7 + 7 unequal charges on the sphere S² with the logarithmic repulsion −ln r

14 classical particles lie on the unit sphere in ℝ³: 7 of kind A with charge q = 1 and 7 of kind B with charge q = 4. A pair at chord distance r has the energy qq′ times −ln r. Enclose the lowest total energy E₀.

Bounds are rounded outwards (lower ones down, upper ones up). Unless stated otherwise, gaps come from the printed bounds, and shares of the gap are rounded so that they add up.

With t = x·y = 1 − r²/2, two unit charges have f(t) = −½ ln(2 − 2t). The zonal polynomials of S² are P₁ = t, P₂ = (3t² − 1)/2, P₃ = (5t³ − 3t)/2, P₄ = (35t⁴ − 30t² + 3)/8, … By the addition theorem, Σ_ij z_i z_j P_k(t_ij) ≥ 0 for any weights z.

First take z = q. Then any h = Σ c_k P_k ≤ f with c₁, c₂, … ≥ 0 gives E₀ ≥ [1225c₀ − 119h(1)]/2, as Σq = 35 and Σq² = 119. That is the Delsarte–Yudin problem for M = 175/17 ≈ 10.294 equal particles. If their low multipoles vanished, a particle's partners would have Σ t^j = M⟨t^j⟩ − 1, with the uniform average ⟨t^j⟩, that is −1, 2.4314, −1, 1.0588, −1, … The best h of degree m touches f at the nodes t of their Gauss or Radau rule, with weights w, and proves 59.5 Σ w f. The table uses the unrounded t and w.
m | t (w) | f(t) | lower bound
1 | −0.108 (9.29) | −0.3977 | −220.0
2 | −1 (2.22), 0.173 (7.07) | −0.6931, −0.2519 | −197.6
3 | −0.662 (4.17), 0.344 (5.12) | −0.6004, −0.1360 | −190.51
4 | −1 (0.65), −0.534 (3.96), 0.375 (4.69) | −0.6931, −0.5604, −0.1118 | −189.80

A single h touches f at the same t for all pairs, whatever their charges. Instead give pairs of the kinds a and b their own h_ab = c_ab + Σ G_k[a, b] P_k ≤ f. If the matrices G_k are positive semidefinite, each multipole term T_k = ½ Σ_ij q_i q_j G_k[a_i, a_j] P_k(t_ij) is nonnegative, and E is a constant plus Σ_pairs qq′(f − h_ab) + Σ T_k. A certificate of degree 4, checked in interval arithmetic, is
h_AA = −0.23153 + 0.6809 P₁ + 0.3116 P₂ + 0.1715 P₃ + 0.079 P₄
h_AB = −0.23657 + 0.6333 P₁ + 0.247 P₂ + 0.0957 P₃ + 0.0254 P₄
h_BB = −0.25298 + 0.5891 P₁ + 0.1959 P₂ + 0.0558 P₃ + 0.0082 P₄
The G_k pass an exact positivity test, with determinants 4.9×10⁻⁵, 3.3×10⁻⁵, 0.00041, 2.6×10⁻⁶. The constant is qq′c_ab for each pair, less ½q² Σ_k G_k[a, a] for each particle:
E₀ ≥ 21 × (−0.23153) + 196 × (−0.23657) + 336 × (−0.25298) − 3.5 × 1.243 − 56 × 0.849 = −188.12563.

Semidefinite programs give the best certificates. The middle columns are the dual optimum's nearest shell with at least 0.05 partners, as t (partners), and are uncertified.
degree | A around A | A around B | B around B | lower bound | seconds
1 | 0.043 (6) | −0.049 (7) | −0.151 (6) | −219.6 | 0.08
2 | 0.391 (5.51) | 0.257 (5) | 0.101 (4.71) | −196.93 | 0.1
4 | 0.746 (3.22) | 0.5 (2.92) | 0.239 (3.66) | −188.111 | 0.2
5 | 0.789 (2.39) | 0.514 (3) | 0.231 (3.66) | −187.859 | 0.3
6 | 0.795 (1.89) | 0.534 (3.02) | 0.235 (3.52) | −187.684 | 0.3
10 | 0.808 (1.34) | 0.559 (2.91) | 0.247 (3.22) | −187.464 | 0.5
18 | 0.807 (1.43) | 0.559 (2.85) | 0.248 (3.24) | −187.464 | 0.97

The best of 800 numerical descents (point group Cs) has its nearest pairs in these ranges (up to four in a row).
pairs | t (partners) | energy of all such pairs
A around A | 0.85 to 0.8 (1.43), 0.66 (0.57), 0.37 (0.57), 0.13 (0.57) | −2.473
A around B | 0.6 to 0.46 (2.57), 0.27 (0.29), 0.09 to 0.08 (0.57), −0.06 (0.29) | −59.622
B around B | 0.29 to 0.26 (3.14), −0.29 (0.29), −0.38 (0.29), −0.47 to −0.49 (0.86) | −125.243
So −187.464 ≤ E₀ ≤ −187.338. Relative to the correlation energy (the 80.53 saved over random positions), the gap is 3.1% with a single h of degree 4, and with matrices 40% at degree 1, 12% at 2, 0.96% at 4, 0.65% at 5, 0.43% at 6, 0.16% at 10 and 0.16% at 18.

From unrounded values, the last gap comes from f − h on AB pairs (25%), T₇ (15%), f − h on AA pairs (15%), T₈ (11%) and other terms, each no larger (34% in all). In the degree-18 certificate, the top eigenvectors of G₁, G₂, …, times the charges, weight a B 3.65, 3, 2.1, 1.08, 0.05, −0.85, −1.48 times as much as an A, against the charge ratio 4.